Certifying the spin gap of a nine-site piece of the triangular lattice in the Hubbard model

The sites, with one orbital each, lie on a triangular grid:

 1   2       3   4
       5   6       7
             8   9

The nine nearest-neighbour bonds are 1–2, 3–4, 5–6, 8–9, 2–5, 3–6, 4–7, 6–8 and 7–9. The Hamiltonian is H = −t Σ hᵢⱼ + U Σ nᵢ↑nᵢ↓, where hᵢⱼ = Σσ (c†ᵢσ cⱼσ + h.c.) hops along a bond. Here t = 1 and U = 2, so energies are in units of t.

For seven electrons in this finite lattice model, E(S) is the lowest energy with total spin S. Which spin lies lowest, and by how much?

Bounds are rounded outwards (lower ones down, upper ones up). Gaps and percentages come from the rounded numbers.

The one-electron levels are ±2.149, ±1.543, ±1 (twice) and 0, so seven free electrons leave an open shell, with three in the two orbitals at −1. That level is spanned by |1⟩ + |2⟩ + |4⟩ − |6⟩ + |7⟩ − |8⟩ and |1⟩ + |2⟩ − |3⟩ − |6⟩ + |7⟩ + |9⟩.

S | multiplets | free electrons | E(S) ≤ (numerical eigenvector)
1/2 | 6,048 | −10.38 | −8.222
3/2 | 3,780 | −9.38 | −7.571
5/2 | 720 | −6.84 | −5.795
7/2 | 36 | −3.69 | −3.692

The trial states suggest Δ = E(3/2) − E(1/2) ≈ 0.651, but a positive lower bound on Δ needs a lower bound on E(3/2) above −8.222. We minimize ⟨H⟩ over moments for which ⟨A†B⟩ is a positive semidefinite matrix, and verify the dual solution in interval arithmetic. The sector enters as ⟨A†Z⟩ = 0 for Z = Σnᵢ − 7 and the total Sᶻ − S and S⁺, which annihilate a multiplet's top state. Moments are averaged over the symmetry (3↔8, 4↔9). Rung 0 draws A and B from 1, cᵢσ, nᵢ, nᵢ↑nᵢ↓, cᵢ↑cᵢ↓ and the spins Sᵢ, and each later rung adds a family, all together with adjoints, spin-rotated images and i ↔ j.

rung | added | moments | seconds | E(1/2) ≥ | E(3/2) ≥ | Δ ≥ | Δ ≤
0 | – | 327 and 327 | 0.2 | −10.385 | −9.385 | −1.163 | 2.814
1 | nᵢ↓cᵢ↑ on the 9 sites | 467 and 467 | 0.3 | −8.760 | −7.984 | 0.238 | 1.189
2 | Sᶻᵢcⱼ↑ + S⁻ᵢcⱼ↓ on the 9 bonds | 924 and 924 | 1.3 | −8.445 | −7.735 | 0.487 | 0.874
3 | Sᶻᵢcₖ↑ + S⁻ᵢcₖ↓ on the 10 pairs i, k two bonds apart | 1745 and 1745 | 6.4 | −8.397 | −7.693 | 0.529 | 0.826
4 | c†ⱼ↓cᵢ↑cᵢ↓ on the 9 bonds | 2645 and 2645 | 18 | −8.375 | −7.669 | 0.553 | 0.804
5 | nᵢcⱼ↑ on the 9 bonds | 3750 and 3750 | 40 | −8.318 | −7.617 | 0.605 | 0.747

Rung 1 is the first to prove Δ > 0, and the last bracket is 22% as wide as the expected gap. For the other spins, rung 0 without the condition on S⁺ gives E(S) ≥ −6.842 for all S ≥ 5/2. So the ground state is a doublet, and these bounds put every other spin at least 0.605 higher. The differences of each rung's two lower bounds, 0.776, 0.710, 0.704, 0.706 and 0.701 from rung 1 on, are only estimates. At rung 3, a rotation-invariant mixture with only ⟨S²⟩ ≥ 15/4 has 834 moments and gives E(3/2) ≥ −8.445, a loss of 0.752. Keeping Sᶻ = 3/2 but dropping the condition on S⁺ gives −7.694, a loss of 0.001.

Some uncertified moments at rung 5, beside the symmetry-averaged trial states', are:

moment | S = 1/2, optimum | S = 1/2, trial | S = 3/2, optimum | S = 3/2, trial
⟨Sᶻ₁⟩ | 0.042 | −0.018 | 0.330 | 0.336
⟨Sᶻ₂⟩ | 0.023 | 0.002 | 0.098 | 0.084
⟨Sᶻ₃⟩ | 0.101 | 0.151 | 0.205 | 0.211
⟨Sᶻ₄⟩ | 0.089 | 0.133 | 0.143 | 0.143
⟨Sᶻ₅⟩ | 0.001 | −0.005 | 0.179 | 0.178
⟨Sᶻ₆⟩ | 0.028 | −0.019 | 0.072 | 0.071
⟨Sᶻ₇⟩ | 0.027 | −0.027 | 0.125 | 0.125
⟨h₁₂⟩ | 1.356 | 1.460 | 0.965 | 0.977
⟨h₂₅⟩ | 1.136 | 1.120 | 1.139 | 1.175
⟨h₃₄⟩ | 1.034 | 0.866 | 0.945 | 0.938
⟨h₃₆⟩ | 0.992 | 1.067 | 0.913 | 0.906
⟨h₄₇⟩ | 1.143 | 1.216 | 1.073 | 1.080
⟨h₅₆⟩ | 1.021 | 1.025 | 1.001 | 1.003
electrons per orbital at −2.149 | 1.959 | 1.954 | 1.953 | 1.955
electrons per orbital at −1.543 | 1.933 | 1.938 | 1.901 | 1.933
electrons per orbital at −1.000 | 1.427 | 1.454 | 1.017 | 0.999
electrons per orbital at 0.000 | 0.109 | 0.061 | 0.959 | 0.984
electrons per orbital at 1.000 | 0.040 | 0.037 | 0.047 | 0.034

For other values of U the first rungs give these lower bounds on Δ.

U | E(1/2) ≤ | E(3/2) ≤ | difference | rung 1 | rung 2 | rung 3
−8 | −28.364 | −22.305 | 6.059 | 4.736 | 5.219 | 5.327
−2 | −13.679 | −11.964 | 1.715 | 1.402 | 1.501 | 1.538
1 | −9.176 | −8.379 | 0.797 | 0.667 | 0.743 | 0.758
4 | −6.911 | −6.449 | 0.462 | −0.467 | 0.092 | 0.168
8 | −5.630 | −5.353 | 0.277 | −1.198 | −0.305 | −0.199
16 | −4.763 | −4.612 | 0.151 | −1.663 | −0.578 | −0.445